Slowest relaxation of exchange of single quanta between equally spaced levels

N particles react by
A + C ⇌ 2B, k = 4 forward, 3 back
A + D ⇌ B + C, k = 3 forward, 1 back
A + E ⇌ B + D, k = 4 forward, 1 back
A + F ⇌ B + E, k = 1 forward, 1 back
B + D ⇌ 2C, k = 9 forward, 4 back
B + E ⇌ C + D, k = 3 forward, 1 back
B + F ⇌ C + E, k = 3 forward, 4 back
C + E ⇌ 2D, k = 4 forward, 3 back
C + F ⇌ D + E, k = 1 forward, 3 back
D + F ⇌ 2E, k = 1 forward, 4 back
at rates k·nn′/N, or k·n(n − 1)/N for like reactants. Bound the master equation's least nonzero decay rate Δ, over all compositions, as N → ∞.

All bounds are rounded outwards (lower ones down, upper ones up). The percentage width comes from the printed bounds.

Write dp/dt = −Hp/N. Detailed balance holds at A:B:C:D:E:F = 1:2:3:2:1:2, so H is similar to a sum of positive terms hᵢⱼ, one for each pair of particles. It conserves n(B) + 2n(C) + 3n(D) + 4n(E) + 5n(F). Two particles: H = [[4,−6], [−4,6]] on AC,BB; H = [[3,−1], [−3,1]] on AD,BC; H = [[4,−1,0], [−4,10,−8], [0,−9,8]] on AE,BD,CC; H = [[1,−1,0], [−1,4,−1], [0,−3,1]] on AF,BE,CD; H = [[3,−4,0], [−3,8,−6], [0,−4,6]] on BF,CE,DD; H = [[1,−3], [−1,3]] on CF,DE; H = [[1,−8], [−1,8]] on DF,EE; and H = 0 on any other pair. So a pair term has norm at most 17.709.

Upper bounds. The fractions obey a′ = −4ac − 3ad − 4ae − af + 3b² + bc + bd + be, b′ = 8ac + 3ad + 4ae + af − 6b² − bc − 10bd − 4be − 3bf + 4c² + cd + 4ce, c′ = −4ac + 3ad + 3b² − bc + 18bd + 3be + 3bf − 8c² − cd − 8ce − cf + 3d² + 3de, d′ = −3ad + 4ae + bc − 10bd + 3be + 4c² − cd + 8ce + cf − 6d² − 3de − df + 4e², e′ = −4ae + af + bd − 4be + 3bf + cd − 8ce + cf + 3d² − 3de + 2df − 8e², f′ = −af + be − 3bf + 4ce − cf + 3de − df + 4e². Near an equilibrium, linear observables are eigenfunctions up to an error of order 1/√N, so each nonzero eigenvalue x of the linearized dynamics is at least Δ. Among the species present, its matrix is minus the Jacobian. For absent species it is instead minus the rate matrix of one such particle in that background, which counts as lost when a reaction leaves two of them. A search for equilibria with low x gave these examples. By composition A:B:C:D:E:F,
1:0:0:0:0:0 has [[0,0,0,0,0,0], [0,0,0,0,0,0], [0,0,4,0,0,0], [0,0,0,3,0,0], [0,0,0,0,4,0], [0,0,0,0,0,1]], x²(x − 1)(x − 3)(x − 4)² = 0, so Δ ≤ 1.
0:0:0:0:0:1 has [[1,0,0,0,0,0], [0,3,0,0,0,0], [0,0,1,0,0,0], [0,0,0,1,0,0], [0,0,0,0,0,0], [0,0,0,0,0,0]], x²(x − 1)³(x − 3) = 0, so Δ ≤ 1.
512:256:96:16:2:1 has [[441,−1650,1792,1280,1792,512], [−825,3339,−4632,928,−1408,256], [336,−1737,3873,−6150,−48,−672], [40,58,−1025,4391,−3552,−80], [7,−11,−1,−444,3920,−1408], [1,1,−7,−5,−704,1392]]/883, so Δ ≤ 1.224.
1:2:3:2:1:2 has [[24,−18,2,1,2,1], [−36,57,−36,14,−8,5], [6,−54,66,−51,12,−3], [2,14,−34,55,−36,−1], [2,−4,4,−18,58,−14], [2,5,−2,−1,−28,12]]/11, x²(14641x⁴ − 362032x³ + 2896861x² − 8870004x + 8347248) = 0, so Δ ≤ 1.692.
1:4:12:16:16:64 has [[224,−68,0,−1,0,1], [−272,476,−180,25,−36,11], [0,−540,408,−207,36,0], [−16,100,−276,359,−192,4], [0,−144,48,−192,420,−57], [64,176,0,16,−228,41]]/113, so Δ ≤ 1.679.

Lower bounds. H² sums products of pair terms that coincide (≥ 0), share one particle (T) or are disjoint (R ≥ 0). If T + tR ≥ κH for n particles and some fixed t, averaging over the n-subsets of N particles gives T + tR(n − 3)/(N − 3) ≥ κH(N − 2)/(n − 2). For large N the left side is at most H², so Δ ≥ κ/(n − 2). For n = 3, κ is the least generalized eigenvalue away from the zero mode. On the worst classes of connected states on which H acts:
AAF,ABE,ACD,BBD,BCC: H = [[2,−1,0,0,0], [−2,8,−1,−2,0], [0,−3,8,−6,−2], [0,−4,−4,26,−8], [0,0,−3,−18,10]], T = [[2,−5,0,2,0], [−10,37,−3,−34,10], [0,−9,41,−102,20], [8,−68,−68,440,−136], [0,45,30,−306,106]], 61κ⁴ − 1486κ³ + 8498κ² − 14237κ + 2280 = 0, κ = 0.1786
ABF,ACE,ADD,BBE,BCD,CCC: H = [[4,−4,0,−2,0,0], [−3,16,−6,−6,−1,0], [0,−4,12,0,−1,0], [−1,−4,0,14,−1,0], [0,−4,−6,−6,12,−24], [0,0,0,0,−9,24]], T = [[7,−28,0,−2,5,0], [−21,160,−78,−108,−2,0], [0,−52,90,30,−16,24], [−1,−72,30,128,−17,24], [15,−8,−96,−102,192,−432], [0,0,54,54,−162,384]], 37κ⁵ − 1450κ⁴ + 19211κ³ − 98967κ² + 145187κ + 135692 = 0, κ = −0.6297
ACF,ADE,BBF,BCE,BDD,CCD: H = [[6,−3,−6,−1,0,0], [−1,10,0,−1,−2,0], [−4,0,12,−4,0,0], [−1,−3,−6,13,−6,−2], [0,−4,0,−4,26,−8], [0,0,0,−3,−18,10]], T = [[18,−33,−42,13,12,0], [−11,70,12,−10,−38,10], [−28,24,90,−52,0,8], [13,−30,−78,103,−108,12], [8,−76,0,−72,440,−136], [0,45,18,18,−306,106]], 662κ⁵ − 23027κ⁴ + 260437κ³ − 1094859κ² + 1120423κ + 1330408 = 0, κ = −0.6717
AFF,BEF,CDF,CEE,DDE: H = [[2,−1,0,0,0], [−2,7,−1,−8,0], [0,−3,3,−8,−6], [0,−3,−1,24,−6], [0,0,−1,−8,12]], T = [[2,−4,0,8,0], [−8,37,3,−152,30], [0,9,9,−72,−18], [6,−57,−9,384,−126], [0,15,−3,−168,114]], 8κ⁴ − 199κ³ + 1211κ² − 1962κ + 648 = 0, κ = 0.4425
CFF,DEF,EEE: H = [[2,−3,0], [−2,4,−24], [0,−1,24]], T = [[2,−6,72], [−4,25,−456], [2,−19,384]], κ² − 17κ + 13 = 0, κ = (17 − √237)/2
That proves nothing.
For n = 4, t = 1, κ is the least generalized eigenvalue away from the zero mode. On the worst classes of connected states on which H acts:
AAAF,AABE,AACD,ABBD,ABCC,BBBC: H = [[3,−1,0,0,0,0], [−3,12,−1,−2,0,0], [0,−3,15,−6,−2,0], [0,−8,−8,29,−8,−3], [0,0,−6,−18,18,−18], [0,0,0,−3,−8,21]], T + R = [[6,−10,0,2,0,0], [−30,106,−6,−48,10,6], [0,−18,180,−162,−10,54], [24,−192,−216,634,−192,6], [0,90,−30,−432,400,−468], [0,24,72,6,−208,402]], 61κ⁵ − 3676κ⁴ + 77026κ³ − 662672κ² + 2171856κ − 1570864 = 0, κ = 0.9890
the 8 states connected to AABF: κ = 0.3449
the 9 states connected to AACF: κ = 0.3582
the 11 states connected to AADF: κ = 0.9082
the 11 states connected to ACFF: κ = 1.011
AFFF,BEFF,CDFF,CEEF,DDEF,DEEE: H = [[3,−1,0,0,0,0], [−3,10,−1,−8,0,0], [0,−3,5,−8,−6,0], [0,−6,−2,25,−6,−9], [0,0,−2,−8,14,−24], [0,0,0,−1,−2,33]], T + R = [[6,−8,0,8,0,0], [−24,92,6,−184,30,72], [0,18,26,−96,−42,216], [18,−138,−24,470,−120,−342], [0,30,−14,−160,202,−840], [0,6,6,−38,−70,894]], 128κ⁵ − 7567κ⁴ + 146458κ³ − 1076294κ² + 2940204κ − 2203248 = 0, κ = 1.186
So Δ ≥ 0.172.

Lower bounds on Δ as n grows. Knabe's version uses only the n-particle gap ε and the pair term's norm, and the other columns are κ/(n − 2):
n | largest matrix | gap ε of H ≥ | Knabe (ε − 17.709)/(n − 2) | t = 0 | t = 1 | t = 100 | seconds
3 | 6 | 1.805 | none | fails (≈ −0.67) | fails (≈ −0.67) | fails (≈ −0.67) | 0.05
4 | 12 | 2.73 | none | 0.114 | 0.172 | 0.293 | 0.1
5 | 20 | 3.695 | none | 0.431 | 0.486 | 0.561 | 0.2
7 | 49 | 5.65 | none | 0.672 | 0.744 | 0.761 | 0.4
10 | 141 | 8.546 | none | 0.768 | 0.817 | 0.817 | 1

So 0.817 ≤ Δ ≤ 1, a width of 18% of the upper bound. A worst state (uncertified) at n = 10, t = 100 has mean composition ≈0:≈0:8:1:5:86%, against 0:0:0:0:0:100% for the nearest tied best equilibrium above.